Barta's rule for the spin-1/2 XXZ model on a square pyramid

The bonds ⟨ij⟩ are 1–2, 1–4, 1–5, 2–3, 2–5, 3–4, 3–5, 4–5. H = Σ J [SᵢˣSⱼˣ + SᵢʸSⱼʸ + Δ SᵢᶻSⱼᶻ], in the sector whose total Sᶻ is N below its maximum. Does Barta's rule, that E₀ ≥ min Hψ/ψ for positive ψ, apply to the lowest level E₀ of the sector named? Enclose that level.
  (a) N = 2; J = 4; Δ = 1; even under the site swap (1 2)(3 4) and even under the site swap (1 3)(2 4)
  (b) N = 2; J = 8 on 1–2, 1–4, 2–3, 3–4 and 4 elsewhere; Δ = 1; even under the site swap (1 2)(3 4) and even under the site swap (1 3)(2 4)
  (c) N = 2; J = 4; Δ = 4; even under the site swap (1 2)(3 4) and even under the site swap (1 3)(2 4)
  (d) N = 2; J = 4; Δ = 3; even under the site swap (1 2)(3 4) and even under the site swap (1 3)(2 4)

Bounds are rounded outwards (lower ones down, upper ones up). Percentages come from the rounded numbers as printed.

(a) The amplitudes (with their weights) are ψ₁ on ↓↓↑↑↑ (2), ψ₂ on ↓↑↓↑↑ (2), ψ₃ on ↓↑↑↓↑ (2), ψ₄ on ↓↑↑↑↓ (4). The weight w counts the configurations that share an amplitude, up to a sign. H is symmetric for the squared norm Σ wψ², and ⟨H⟩ = Σ wψ(Hψ)/Σ wψ². Now
  (Hψ)₁ = 4ψ₂ + 4ψ₄
  (Hψ)₂ = 4ψ₁ − 4ψ₂ + 4ψ₃ + 4ψ₄
  (Hψ)₃ = 4ψ₂ + 4ψ₄
  (Hψ)₄ = 2ψ₁ + 2ψ₂ + 2ψ₃ + 2ψ₄
The rule needs every off-diagonal element of H to be negative or zero. Around ψ₂ → ψ₁ → ψ₄ → ψ₂ the elements are 4, 4, 2. An odd number are positive, and changing the signs of amplitudes keeps the elements' product. So they cannot all be made negative, and the rule does not apply.

For an upper bound, ψ = (−1, 2, −1, 0) has Hψ = (8, −16, 8, 0) and ⟨H⟩ = (−16 − 64 − 16)/(2 + 8 + 2) = −8. Yet (1, 1, 1, 1) goes to (8, 8, 8, 8), from which the rule would give the false E₀ ≥ 8.

Making every off-diagonal element negative can only lower E₀, as replacing ψ by |ψ| shows, and then the rule holds. That matrix maps (6, 11, 6, 4) to (−60, −108, −60, −38), so E₀ ≥ −10. Completing squares keeps the signs:
  ⟨ψ|H + 8|ψ⟩ = 4(2ψ₁ + ψ₂ + ψ₄)² + 4(ψ₂ + 2ψ₃ + ψ₄)² + 32ψ₄² ≥ 0,
so E₀ ≥ −8. The bounds meet, so E₀ = −8.

(b) Now
  (Hψ)₁ = 8ψ₂ + 4ψ₄
  (Hψ)₂ = 8ψ₁ − 8ψ₂ + 8ψ₃ + 4ψ₄
  (Hψ)₃ = 8ψ₂ + 4ψ₄
  (Hψ)₄ = 2ψ₁ + 2ψ₂ + 2ψ₃ + 6ψ₄
Around ψ₂ → ψ₁ → ψ₄ → ψ₂ the elements are 8, 4, 2, so again the rule does not apply.

For an upper bound, ψ = (−1, 2, −1, 0) has Hψ = (16, −32, 16, 0) and ⟨H⟩ = (−32 − 128 − 32)/(2 + 8 + 2) = −16. Yet (1, 1, 1, 1) goes to (12, 12, 12, 12), from which the rule would give the false E₀ ≥ 12.

With its off-diagonal elements made negative, H maps (6, 11, 6, 2) to (−96, −192, −96, −34), so E₀ ≥ −192/11 ≥ −17.4546. Better,
  ⟨ψ|H + 16|ψ⟩ = 2(4ψ₁ + 2ψ₂ + ψ₄)² + 2(2ψ₂ + 4ψ₃ + ψ₄)² + 84ψ₄² ≥ 0,
so E₀ ≥ −16. The bounds meet, so E₀ = −16.

(c) Now
  (Hψ)₁ = 4ψ₂ + 4ψ₄
  (Hψ)₂ = 4ψ₁ − 16ψ₂ + 4ψ₃ + 4ψ₄
  (Hψ)₃ = 4ψ₂ + 4ψ₄
  (Hψ)₄ = 2ψ₁ + 2ψ₂ + 2ψ₃ − 4ψ₄
Around ψ₂ → ψ₁ → ψ₄ → ψ₂ the elements are 4, 4, 2, so again the rule does not apply.

For an upper bound, ψ = (−2, 10, −2, −1) has Hψ = (36, −180, 36, 16) and ⟨H⟩ = (−144 − 3600 − 144 − 64)/(8 + 200 + 8 + 4) = −988/55 ≤ −17.9636. Yet (2, 1, 2, 1) goes to (8, 4, 8, 6), from which the rule would give the false E₀ ≥ 4.

With its off-diagonal elements made negative, H maps (3, 11, 3, 3) to (−56, −212, −56, −46), so E₀ ≥ −212/11 ≥ −19.2728. Better,
  ⟨ψ|H + 18|ψ⟩ = (4/9)(9ψ₁ + 2ψ₂ + 2ψ₄)² + (4/45)(5ψ₂ + 18ψ₃ + 14ψ₄)² + (36/5)(ψ₃ − 2ψ₄)² + 8ψ₄² ≥ 0,
so E₀ ≥ −18.

Hence −18 ≤ E₀ ≤ −17.9636, a gap of 1.9% of the trial energy's depth below the best unsymmetrized configuration (at −16). Numerically (uncertified) E₀ ≈ −17.9691, so the lower bound has 85% of the slack.

(d) Now
  (Hψ)₁ = 4ψ₂ + 4ψ₄
  (Hψ)₂ = 4ψ₁ − 12ψ₂ + 4ψ₃ + 4ψ₄
  (Hψ)₃ = 4ψ₂ + 4ψ₄
  (Hψ)₄ = 2ψ₁ + 2ψ₂ + 2ψ₃ − 2ψ₄
Around ψ₂ → ψ₁ → ψ₄ → ψ₂ the elements are 4, 4, 2, so again the rule does not apply.

For an upper bound, ψ = (−3, 12, −3, −1) has Hψ = (44, −172, 44, 14) and ⟨H⟩ = (−264 − 4128 − 264 − 56)/(18 + 288 + 18 + 4) = −589/41 ≤ −14.3658. Yet (1, 1, 2, 1) goes to (8, 4, 8, 6), from which the rule would give the false E₀ ≥ 4.

With its off-diagonal elements made negative, H maps (4, 12, 4, 3) to (−60, −188, −60, −46), so E₀ ≥ −47/3 ≥ −15.6667. Better,
  ⟨ψ|H + 72/5|ψ⟩ = (4/45)(18ψ₁ + 5ψ₂ + 5ψ₄)² + (4/45)(5ψ₂ + 18ψ₃ + 5ψ₄)² + (16/45)(ψ₂ + 10ψ₄)² + (48/5)ψ₄² ≥ 0,
so E₀ ≥ −72/5.

Hence −14.4 ≤ E₀ ≤ −14.3658, a gap of 1.4% of the trial energy's depth below the best unsymmetrized configuration (at −12). Numerically E₀ ≈ −14.3670, so the lower bound has 96% of the slack.